Stark shift of 4-fluoroaniline at 2 kV/cm

Treat 4-fluoroaniline (SMILES Nc1ccc(F)cc1) as a rigid rotor with principal axes a, b and c, ignoring nuclear spin and any torsion or inversion (whose tunnelling can average away a component of a real dipole). Its calculated dipole (B3LYP/def2-SVPD) is 2.95 D along the a axis and 0.91 D along the c axis. With no angular momentum about the field, a state is a function of the field's direction n = (x, y, z) in the frame (a, b, c). In GHz, with its rounded rotational constants, a coupling of 0.5034 per D·kV/cm and L = −i n×∇ on the unit sphere,

H = 5.58 L_x² + 1.44 L_y² + 1.15 L_z² − 2.97x − 0.92z.

Bound its lowest eigenvalue E, and how well 2 kV/cm orients the dipole. All claims are about this model, not about experiment.

Bounds, including derived ones and any figure marked "at least", are rounded outwards (lower ones down, upper ones up), and the field term's minimum is rounded down. Gaps and percentages come from the printed bounds.

The field term alone gives E ≥ −3.10923. To use the kinetic energy, take Barta's bound E ≥ min Hψ/ψ with ψ = exp(k·n). The linear part of this local energy is (2.59k_x − 2.97)x + (7.02k_z − 0.92)z, when k_y = 0, and the rest is −5.58(n×k)_x² − 1.44(n×k)_y² − 1.15(n×k)_z². Cancelling the linear part, with k ≈ (1.15, 0, 0.131), proves E ≥ −1.919. The better choice k = (0.77, 0, 0.111) has

Hψ/ψ ≈ −0.9757x − 0.1408z − 0.0177x² + 0.2462xz − 0.7506y² − 0.8538z².

Add 0.872(x² + y² + z² − 1), which is zero, and complete the squares:

0.8543(x + 0.1441z − 0.5711)² + 0.1214y² + 0.0004918(z − 0.2099)² − 1.1506.

Done in exact fractions, this gives E ≥ −1.151.

From above, k = (0.92, 0, 0.12) has |⟨n⟩| = coth 2|k| − 1/(2|k|) = 0.511210, with |k| = 0.927793, and energy (0.511210/0.927793)(1.295·0.92² + 3.51·0.12² − 2.97·0.92 − 0.92·0.12). Hence E ≤ −0.9345.

For a convergent ladder, keep the spherical harmonics up to J, and within the rest replace the field term by its minimum, about −3.10923. That lowers H and leaves only shell J + 1 coupled; higher shells lie above 1.15(J + 2)(J + 3) − 3.10923. At J = 0 the coupled levels solve E = −2.97²/[3(−0.519 − E)] − 0.92²/[3(3.911 − E)], the rest of shell 1 lies at 3.621, and the bound is the least of all these.

J | lower | Ritz (upper) | gap/|E| | time
0 | −2.1 | 0 | 223% | 5 ms
1 | −0.975 | −0.882 | 9.9% | 5 ms
2 | −0.9425 | −0.9412 | 0.14% | 6 ms
3 | −0.9422768 | −0.9422709 | 0.00063% | 20 ms
4 | −0.94227612 | −0.94227610 | 2.1×10⁻⁶% | 8 ms

So the exponentials miss E by 22% from below and 0.83% from above, and the ladder passes them at J = 1 and J = 2. Second-order perturbation theory, −(2.97²/2.59 + 0.92²/7.02)/3 = −1.175, is too low by at least 0.23. Harmonic libration about the field, with quanta 2.992 and 3.092, gives half their sum less 3.10923, or −0.0672, too high by at least 0.87. Taken alone, the dipole along a gives [−0.91150, −0.91149] and the dipole along c gives [−0.040039, −0.040038]; their sum is too low by at least 0.0092.

E is concave in the field, and its slope against the relative field is −√(2.97² + 0.92²)⟨cos⟩, for the angle between dipole and field. At 1.98 and 2.02 kV/cm it is at least −0.926469 and −0.958161, against at most −0.942276 midway. So (−0.926469 + 0.942276)/0.01 ≤ √(2.97² + 0.92²)⟨cos⟩ ≤ (−0.942276 + 0.958161)/0.01, and for 4-fluoroaniline ⟨cos⟩ lies in [0.5083, 0.5109]. The last Ritz state has ⟨n⟩ = (0.513, 0, 0.067), uncertified, for a dipole along (0.955, 0, 0.296). The next eigenvalue of this H, 2.59 above E without a field, lies in [3.007301, 3.007302] by the last row's matrices, which is 3.94957 to 3.94958 above it.

Gaps and ratios use the printed bounds unless stated. Intermediate decimals and uncertified values are each rounded from full precision, but the libration estimate uses the printed ones. The comparisons with E use the table's best bounds, which are tighter than the worked exponentials'.